Twelve bosons on Haldane's sphere at 2l = 9 with softened Coulomb repulsion

N = 12 bosons share the 10 orbitals of one Landau level on a sphere, a finite shell with l = 9/2. That is one flux quantum below the value 2l = N − 2 of the Moore–Read ν = 1 state. With n_m the number of pairs of angular momentum 2l − m (m even), and Haldane's pseudopotentials V_m as coefficients,
H = 0.2934 n₀ + 0.2461 n₂ + 0.2208 n₄ + 0.2069 n₆ + 0.2001 n₈.
These are the rounded values for 1/√(r² + 9) (in units of e²/εℓ) in the n = 0 Landau level, with r the chord in magnetic lengths ℓ and radius √(9/2). There is no neutralizing background. Bound the ground-state energy E.

Bounds are rounded outwards (lower ones down, upper ones up), and the certificate's constant down. Gaps come from the printed numbers, and the shares of the excess are rounded to sum to 100%.

The 5 numbers n_m ≥ 0 sum to 66. Spread evenly over the pair states they give 16.492, the mean energy of all 293,930 states. The occupations 3010050003 of the L_z orbitals give E ≤ 15.966. An unrestricted condensate (0.2 s) gives E ≤ 16.107. The best vector in 8,150 occupation states (0.8 s) gives E ≤ 15.747. Gaps to the best upper bound are given as shares of the 0.745 gained below that mean.

Minimizing ⟨H⟩ over mean n_m, under conditions that every state obeys, bounds E from below. The rank-k density multipole has the square G_k = 12 + 2 Σ R_k(m) n_m ≥ 0, where the 6j symbol in R_k(m) = 10(−1)^m{9/2 9/2 9−m; 9/2 9/2 k} makes it a polynomial in x = (9 − m)(10 − m)/49.5 − 1: R₁ = x, R₂ = (99 x² + 2 x − 33)/64.
With G₁ alone, the minimum 15.536 has n₂ = 495/13 and n₄ = 363/13, where R₁ ≈ 0.131, −0.394 and G₁ = 0. Dually, with rounded multipliers, every V_m ≥ 0.2397 + 0.0482 R₁, and Σ R_k n_m ≥ −6, so E ≥ 66·0.2397 − 6·0.0482 ≥ 15.531.
With G₁ and G₂ alone, the minimum 15.698 has n₀ = 69/17, n₂ = 781/17 and n₈ = 16, where R₂ ≈ 0.545, −0.485, 0.879 and G₁ = G₂ = 0. Dually, again with rounded multipliers, every V_m ≥ 0.2436 + 0.0543 R₁ + 0.0097 R₂, so E ≥ 66·0.2436 − 6·0.0640 ≥ 15.693.
With G₁, …, G₃ alone, the minimum 15.719 has n₀ ≈ 7.19, n₂ = 627/17, n₆ ≈ 21.32 and n₈ = 0.6, where R₃ ≈ 0.294, −0.261, 0.092, −0.758 and G₁ = G₂ = G₃ = 0.
Each row gives the bound, and the multipole that its minimum violates most, both from unrounded n_m.
conditions | E ≥ | gap | worst multipole | time
G_k, k ≤ 1 | 15.536 | 28% | G₂ = −41 | <1 ms
G_k, k ≤ 2 | 15.698 | 6.6% | G₃ = −34 | <1 ms
G_k, k ≤ 3 | 15.719 | 3.8% | all ≥ 0 | <1 ms
Onsager's choice, subtracting the potential's own multipole expansion, gives 15.715 (gap 4.3%).

A rounded certificate for the full linear program subtracts
0.02677 G₁ + 0.00477 G₂ + 0.00062 G₃
from H, leaving the constant −0.38592 and pair energies ≥ 0.24401. So E ≥ 66·0.24401 − 0.38592 ≥ 15.718. The best trial state's excess of 0.029 over that sits, by unrounded values, in G₂ (45%), G₃ (27%), G₁ (24%) and n₄ (3%), with the other 1% in smaller terms. The unrounded certificate, which isn't printed, proves the stronger 15.719.

In all, 15.719 ≤ E ≤ 15.747, with the lower bound from the unrounded certificate.

The mean n_m at each optimum, and the structure factor from all the unrounded n_m (uncertified):
m | x | spread evenly | linear program | best trial
0 | 0.82 | 22.80 | 7.19 | 9.81
2 | 0.13 | 18.00 | 36.88 | 27.20
4 | −0.39 | 13.20 | 0 | 15.03
6 | −0.76 | 8.40 | 21.32 | 9.11
8 | −0.96 | 3.60 | 0.60 | 4.85
G_k/12 for k = 1, …, 9, linear program: 0, 0, 0, 1.36, 5.31, 2.13, 0.73, 2.82, 2.14.
Best trial: 0.02, 0.21, 0.95, 2.19, 2.43, 2.46, 2.29, 2.07, 2.22.

Adding ⟨H⟩ ≤ 15.747 and extremizing each quantity proves that every ground state has 7.19 ≤ ⟨n₀⟩ ≤ 12.92, 13.17 ≤ ⟨n₂⟩ ≤ 36.97, 22.89 ≤ ⟨G₆⟩ ≤ 37.04 and G₁ ≤ 1.03. As L(L + 1) = 24.75 G₁, its angular momentum is L ≤ 4, out of a possible 54.